Bound states of a network with nine attractive vertices and four leads

The wires are AB, AC, AK, BF, CD, CE, DF, DG, EH, GJ, HI, JK of length 1. Half-infinite leads start at F and I (three of them). A continuous ψ has the energy ∫ψ′² + Σαψ(vertex)², with α = −1 at A, B, D, E, F, G, H, J and K; α = 0 at C and I. Count the levels λ = −κ² below the continuum, and bound them.

Bounds on λ and κ are rounded outwards (lower ones down, upper ones up), and for the supersolution κ coth κℓ is rounded down and κ/sinh κℓ up. Percentages and factors come from the printed bounds, and are rounded up.

For given vertex values, named after the vertices, the least energy is approached with ψ linear on the wires and nearly constant on the leads:

2A² + B² + 3C² + 2D² + E² + F² + G² + H² + I² + J² + K² − 2AB − 2AC − 2AK − 2BF − 2CD − 2CE − 2DF − 2DG − 2EH − 2GJ − 2HI − 2JK
= (I − H)² + (B − A − F)² + (E − C − H)² − (H + C)² + 3(C − A/3 − D/3)² + (G − D − J)² + (K − A − J)² − (J + A + D)² + (2/3)(A + D − 3F/2)² + D² − (3/2)F².

With three negative squares, there are exactly three negative levels.

Cutting every wire at its midpoint lowers all levels, and forcing ψ = 0 at a vertex's neighbours raises the lowest. Either way, each attractive vertex is left at the centre of a star, whose κ solves one equation.

vertex | cut star | pinned star
A, D | κ[3 tanh(κ/2)] = 1, κ ≤ 0.84 | unbound: Σ1/ℓ = 3 ≥ 1
B, E, G, H, J, K | κ[2 tanh(κ/2)] = 1, κ ≤ 1.044 | unbound: Σ1/ℓ = 2 ≥ 1
F | κ[1 + 2 tanh(κ/2)] = 1, κ ≤ 0.624 | unbound: Σ1/ℓ = 2 ≥ 1

So λ₁ ≥ −1.09. No pinned star binds, though the network does.

For given vertex values, the least energy plus κ²∫ψ² is a quadratic form. Its matrix Q has the diagonal α + κ×(leads) + Σκ coth κℓ and the off-diagonals −κ/sinh κℓ. At κ = 0.92, (κ coth κℓ, κ/sinh κℓ) is (1.267, 0.872) for ℓ = 1. Rounded down and applied to (27, 26, 16, 24, 16, 18, 43, 11, 3, 50, 44), Q gives

A: 2.801×27 − 0.872×(26 + 16 + 44) = 0.635
B: 1.534×26 − 0.872×(27 + 18) = 0.644
C: 3.801×16 − 0.872×(27 + 24 + 16) = 2.392
D: 2.801×24 − 0.872×(16 + 18 + 43) = 0.08
E: 1.534×16 − 0.872×(16 + 11) = 1
F: 2.454×18 − 0.872×(26 + 24) = 0.572
G: 1.534×43 − 0.872×(24 + 50) = 1.434
H: 1.534×11 − 0.872×(16 + 3) = 0.306
I: 4.027×3 − 0.872×11 = 2.489
J: 1.534×50 − 0.872×(43 + 44) = 0.836
K: 1.534×44 − 0.872×(27 + 50) = 0.352

Such a positive vector with no negative row (a supersolution) makes Q positive semidefinite, so λ₁ ≥ −0.8464. In general Q has one negative pivot for each level below −κ². Take the pivots from A to K.

At κ = 0.906 they are 2.78, 1.24, 3.44, 2.56, 1.28, 1.45, 1.14, 0.910, 3.14, 0.845, 0.0061, and at 0.905 the negative one is K's −0.0019, so −0.8209 ≤ λ₁ ≤ −0.8190.
At κ = 0.606 they are 2.36, 0.863, 2.82, 2.04, 0.876, 0.086, −2.68, 0.833, 1.87, 0.431, 0.019, and at 0.605 the negative ones are G's −2.9 and K's −0.025, so −0.3673 ≤ λ₂ ≤ −0.3660.
At κ = 0.383 they are 2.15, 0.653, 2.40, 1.75, 0.610, −1.55, 0.989, 0.015, −63.3, 0.191, 0.012, and at 0.382 the negative ones are F's −1.6, I's −75 and K's −0.013, so −0.14669 ≤ λ₃ ≤ −0.14592.

Against those upper bounds, κ² of the deepest cut stars overstates the binding energies by at most 34%, a factor of 3.0 and a factor of 7.5, and the supersolution, with κ set just above the numerical ground state's, overstates the first by at most 3.4%.

With R the inverse of the zero-energy form's matrix, changing one α by −1/Rᵥᵥ makes that form singular, and a level passes through zero.

vertex | α | Rᵥᵥ | the count becomes
A | −1 | 1 | 4 for α < −2
B | −1 | −2/3 | 2 for α ≥ 1/2
C | 0 | 1/3 | 4 for α < −3
D | −1 | 1 | 4 for α < −2
E | −1 | 0 | 3 for every α
F | −1 | −2/3 | 2 for α ≥ 1/2
G | −1 | 1 | 4 for α < −2
H | −1 | −2/3 | 2 for α ≥ 1/2
I | 0 | 1/3 | 4 for α < −3
J | −1 | −1 | 2 for α ≥ 0
K | −1 | 1 | 4 for α < −2